Energy bounds for the spin-3/2 Heisenberg chain with bonds from the substitution A → AAB, B → BBA

An infinite chain has spins Sₙ of length 3/2 (ħ = 1). A bond of type A adds 0.5 Sₙ·Sₙ₊₁ to H, and one of type B adds Sₙ·Sₙ₊₁. The letters are those of the infinite word that A → AAB, B → BBA generates. Bound the ground-state energy per site, e.

Bounds are rounded outwards (lower ones down, upper ones up). Gaps come from the printed bounds.

The word begins AABAABBBAAABAABBBABBABBA. The letter counts transform by [[2, 1], [1, 2]], with leading eigenvalue 3, so A and B have frequencies 1/2 and 1/2. Counting longer words in the substituted ones gives theirs likewise. Share each term equally among the windows of three spins that hold it. H is the sum of the windows' operators, so e is at least the mean of their lowest levels.

bonds | frequency | operator | lowest level
AA | 1/4 | 0.25 S₁·S₂ + 0.25 S₂·S₃ | −1.5
AB | 1/4 | 0.25 S₁·S₂ + 0.5 S₂·S₃ | −2.2953
BA | 1/4 | 0.5 S₁·S₂ + 0.25 S₂·S₃ | −2.2953
BB | 1/4 | 0.5 S₁·S₂ + 0.5 S₂·S₃ | −3

So e ≥ −2.2727.

On four spins equal shares give −2.3102. Shares may depend on the word, if they still add up along the chain. These optimized and rounded ones do better:

bonds | frequency | operator | lowest level
AAA | 1/12 | 0.1 S₁·S₂ + 0.3 S₂·S₃ + 0.1 S₃·S₄ | −1.5106
AAB | 1/6 | 0.1 S₁·S₂ + 0.25 S₂·S₃ + 0.15 S₃·S₄ | −1.5
ABA | 1/12 | 0.15 S₁·S₂ + 0.7 S₂·S₃ + 0.15 S₃·S₄ | −3.0884
ABB | 1/6 | 0.15 S₁·S₂ + 0.55 S₂·S₃ + 0.3 S₃·S₄ | −3.0053
BAA | 1/6 | 0.15 S₁·S₂ + 0.25 S₂·S₃ + 0.1 S₃·S₄ | −1.5
BAB | 1/12 | 0.15 S₁·S₂ + 0.2 S₂·S₃ + 0.15 S₃·S₄ | −1.5106
BBA | 1/6 | 0.3 S₁·S₂ + 0.55 S₂·S₃ + 0.15 S₃·S₄ | −3.0053
BBB | 1/12 | 0.3 S₁·S₂ + 0.4 S₂·S₃ + 0.3 S₃·S₄ | −3.0213

So e ≥ −2.2627.

From above, cut the chain into blocks in symmetrized ground states, so that cut bonds average to zero. For example, open blocks have ground energies −1.875 for A, −3.750 for B, −4.591 for AAA, −6.286 for AAB, −6.000 for ABA, −7.553 for ABB, −8.037 for BAB and −9.181 for BBB. Optimized cuts give e ≤ −1.458 for blocks of up to 2 spins, −1.837 for 4, −1.943 for 6 and −2.000 for 8. With up to six, the main blocks are BAABA (17% of the spins), BBABB (17%) and BBAA (14%). After 6 substitutions A and B become blocks of 729 and 729 spins that tile the chain with the frequencies of A and B. On them, matrix-product states of bond dimension 16 have energies of at most −1556.76 and −1556.68, so the mean energy over the mean length gives e ≤ −2.135.

In the optimized lower bounds below, each window may pass to the next any operator on their common spins, which can beat the shares printed above. A gap is the distance to −2.135, as a fraction of |e| ≈ 2.135.

spins | words | equal shares | gap | optimized | gap | time
3 | 4 | −2.2727 | 6.4% | −2.2727 | 6.4% | 0.2 s
4 | 8 | −2.3102 | 8.2% | −2.262 | 5.9% | 0.8 s
5 | 12 | −2.218 | 3.9% | −2.187 | 2.4% | 5 s

Hence −2.187 ≤ e ≤ −2.135. The lower bound comes from the optimized windows of five spins in this table, by a separate certificate that is not printed.